Free energy of the Blume–Emery–Griffiths model on the medial trellis lattice

The infinite medial trellis lattice has sites A to E in each cell (x,y). The bonds are A–B, A–B(1,0), A–D(1,−1), A–E(0,−1), B–C, B–C(−1,0), C–D, C–E, D–E, D–E(−1,0) and their translates, where a bare letter means cell 0. Each site has a spin σ = +1, 0 or −1. The Boltzmann weight has a factor (3/2)^(σᵢσⱼ) · (3/4)^(σᵢ²σⱼ²) for each bond and 2^(σᵢ²) for each site. Z sums these weights on a box of N sites with free boundaries. Bound p = lim (ln Z)/N, which is −βf per site.

Bounds are rounded outwards (lower ones down, upper ones up). Gaps and percentages come from the printed numbers.

Give the states +, 0, − independent probabilities (10/19, 6/19, 3/19) on every site. By Gibbs–Bogoliubov, p is at least any state's entropy plus its mean log weight, here 0.9933 + 0.2715 ln(3/2) + 0.9363 ln(3/4) + (13/19) ln 2, so p ≥ 1.3082.

Order the sites by y, then x, then letter, and write the weight as a product of one factor W per site, which depends on that site and on a few earlier ones, its shield. Summing over the last site turns its W into a number R(shield), and so on backwards, so each site multiplies Z by between min R and max R. Moving a positive factor from some sites in one W to their translates in another leaves p unchanged, and can make R more even. Each site is numbered 0, and its shield 1, 2, … is the first k of its list, but always includes those before the semicolon, with which it interacts.
A: D(1,−1), E(0,−1); A(−1,0), C(−1,0), D(2,−1), E(1,−1), E(−1,0)
B: A, C(−1,0), A(−1,0); E(−1,0), D(2,−1), E(1,−1), D(3,−1)
C: B; E(−1,0), A, D(2,−1), E(1,−1), D(3,−1), E(2,−1)
D: C, E(−1,0); D(−1,0), E(−2,0), A, D(2,−1), E(1,−1)
E: D, C; A, E(−1,0), D(2,−1), E(1,−1), D(3,−1)
Shield states are listed up to reversing all spins.

With nothing moved, only the sites that interact with site 0 matter.
A: W = (3/2)^(σ₀σ₁ + σ₀σ₂) · (3/4)^(σ₀²σ₁² + σ₀²σ₂²) · 2^(σ₀²), so R(++) = 81/32 + 1 + 1/2 = 129/32, R(+0) = R(0+) = 9/4 + 2 = 17/4, R(+−) = 2×9/8 + 1 = 13/4, R(00) = 2×2 + 1 = 5.
B: W = (3/2)^(σ₀σ₁ + σ₀σ₂ + σ₀σ₃) · (3/4)^(σ₀²σ₁² + σ₀²σ₂² + σ₀²σ₃²) · 2^(σ₀²), so R(+++) = 729/256 + 1 + 1/4 = 1049/256, R(++0) = R(+0+) = R(0++) = 81/32 + 1 + 1/2 = 129/32, R(++−) = R(+−+) = R(+−−) = 81/64 + 1 + 9/16 = 181/64, R(+00) = R(0+0) = R(00+) = 9/4 + 2 = 17/4, R(+0−) = R(+−0) = R(0+−) = 2×9/8 + 1 = 13/4, R(000) = 2×2 + 1 = 5.
C: W = (3/2)^(σ₀σ₁) · (3/4)^(σ₀²σ₁²) · 2^(σ₀²), so R(+) = 9/4 + 2 = 17/4, R(0) = 2×2 + 1 = 5.
D: W = (3/2)^(σ₀σ₁ + σ₀σ₂) · (3/4)^(σ₀²σ₁² + σ₀²σ₂²) · 2^(σ₀²), so R(++) = 81/32 + 1 + 1/2 = 129/32, R(+0) = R(0+) = 9/4 + 2 = 17/4, R(+−) = 2×9/8 + 1 = 13/4, R(00) = 2×2 + 1 = 5.
E: W = (3/2)^(σ₀σ₁ + σ₀σ₂) · (3/4)^(σ₀²σ₁² + σ₀²σ₂²) · 2^(σ₀²), so R(++) = 81/32 + 1 + 1/2 = 129/32, R(+0) = R(0+) = 9/4 + 2 = 17/4, R(+−) = 2×9/8 + 1 = 13/4, R(00) = 2×2 + 1 = 5.
Hence 13/4 × 181/64 × 17/4 × 13/4 × 13/4 ≤ e^(5p) ≤ 5 × 5 × 5 × 5 × 5, and 1.204 ≤ p ≤ 1.610.

At k = 1, move factors from 1 of A to 0 of D; 2 of A to 0 of E; 3 of B to 0 of A; 1 of C to 0 of B; 2 of D to 0 of E; 2 of E to 0 of C; 1 of E to 0 of D; 1,2 of A to 0,2 of D and 1,2 of E to 0,1 of D.
A: W = (3/2)^(σ₀σ₁ + σ₀σ₂) · (3/4)^(σ₀²σ₁² + σ₀²σ₂²) · 2^(σ₀²) · (7/6)^(−σ₀² + σ₁² + σ₂²) · (9/10)^(σ₁σ₂), so R(++) = 1701/640 + 49/40 + 21/40 = 2821/640, R(+0) = R(0+) = 9/4 + 7/6 + 1 = 53/12, R(+−) = 2×35/24 + 245/162 = 1435/324, R(00) = 2×12/7 + 1 = 31/7.
B: W = (3/2)^(σ₀σ₁ + σ₀σ₂ + σ₀σ₃) · (3/4)^(σ₀²σ₁² + σ₀²σ₂² + σ₀²σ₃²) · 2^(σ₀²) · (7/6)^(−σ₀² + σ₃²), so R(+++) = 3275/768, R(++0) = 403/112, R(++−) = R(+−+) = R(+−−) = 575/192, R(+0+) = R(0++) = 403/96, R(+00) = R(0+0) = 53/14, R(+0−) = R(0+−) = 41/12, R(+−0) = 2×27/28 + 1 = 41/14, R(00+) = 53/12, R(000) = 2×12/7 + 1 = 31/7.
C: W = (3/2)^(σ₀σ₁) · (3/4)^(σ₀²σ₁²) · 2^(σ₀²) · (7/6)^(−σ₀² + σ₁²), so R(+) = 9/4 + 7/6 + 1 = 53/12, R(0) = 2×12/7 + 1 = 31/7.
D: W = (3/2)^(σ₀σ₁ + σ₀σ₂) · (3/4)^(σ₀²σ₁² + σ₀²σ₂² − σ₂²) · 2^(σ₀²) · (6/7)^(2σ₀²) · (10/9)^(σ₀σ₁ + σ₀σ₂), so R(++) = 3.061 + 1.333 + 0.397 = 4.791, R(+0) = 1.837 + 1 + 0.661 = 3.498, R(+−) = 2×1.102 + 1.333 = 3.537, R(0+) = 2.449 + 1.333 + 0.882 = 4.664, R(00) = 2×1.4694 + 1 ≈ 3.939.
E: W = (3/2)^(σ₀σ₁ + σ₀σ₂) · (3/4)^(σ₀² + σ₀²σ₁² + σ₀²σ₂²) · 2^(σ₀²) · (6/7)^(σ₀² − σ₁² − σ₂²) · (9/10)^(σ₁σ₂), so R(++) = 1.993 + 1.225 + 0.394 = 3.612, R(+0) = R(0+) = 1.6875 + 1.1667 + 0.7500 ≈ 3.604, R(+−) = 2×1.094 + 1.512 = 3.700, R(00) = 2×1.2857 + 1 ≈ 3.571.
Hence, rounding outwards, 2821/640 × 41/14 × 53/12 × 3.497 × 3.571 ≤ e^(5p) ≤ 1435/324 × 31/7 × 31/7 × 4.792 × 3.700, and 1.313 ≤ p ≤ 1.468.

Next, arbitrary moved factors are optimized for each side separately, the lower one by a local search. The upper bound is then the Markov entropy decomposition, which replaces the entropy per site by that of a site given its shield. Gaps are relative to Δ = p − 1.3050, the gain over uniformly random states, which is 0.0840 at the midpoint of the best bounds.
k | shield states | p ≥ | p ≤ | gap/Δ | time
1 | 31 | 1.348 | 1.444 | 114% | 0.2 s
2 | 34 | 1.361 | 1.430 | 82% | 0.1 s
3 | 70 | 1.365 | 1.411 | 55% | 0.2 s
4 | 205 | 1.378 | 1.400 | 26% | 0.3 s
5 | 610 | 1.382 | 1.396 | 17% | 0.8 s
6 | 1,825 | 1.3850 | 1.3929 | 9.4% | 6 s
7 | 5,470 | 1.3874 | 1.3905 | 3.7% | 20 s

The Bethe approximation, 1.3799, lies 8.9% of Δ below the best lower bound. At k = 4, the upper bound is 1.610 with nothing moved, 1.459 with one-site factors, 1.401 with pairs and 1.400 with triples, as with all factors.

The local distribution that attains the k = 7 upper bound has, uncertified, ⟨σᵢσⱼ⟩ = 0.230, ⟨σᵢ²σⱼ²⟩ = 0.486 and ⟨σᵢ²⟩ = 0.702, against 0.136, 0.468 and 0.684 in the product state. With the weight 2^(σᵢ²) changed to w^(σᵢ²), the bounds on p are these.
w | product state ≥ | k = 4 ≥ | k = 4 ≤
5/4 | 1.018 | 1.074 | 1.088
3/2 | 1.125 | 1.187 | 1.203
5/3 | 1.189 | 1.255 | 1.273
2 | 1.308 | 1.378 | 1.400
5/2 | 1.466 | 1.536 | 1.562
3 | 1.605 | 1.672 | 1.702
5 | 2.027 | 2.080 | 2.120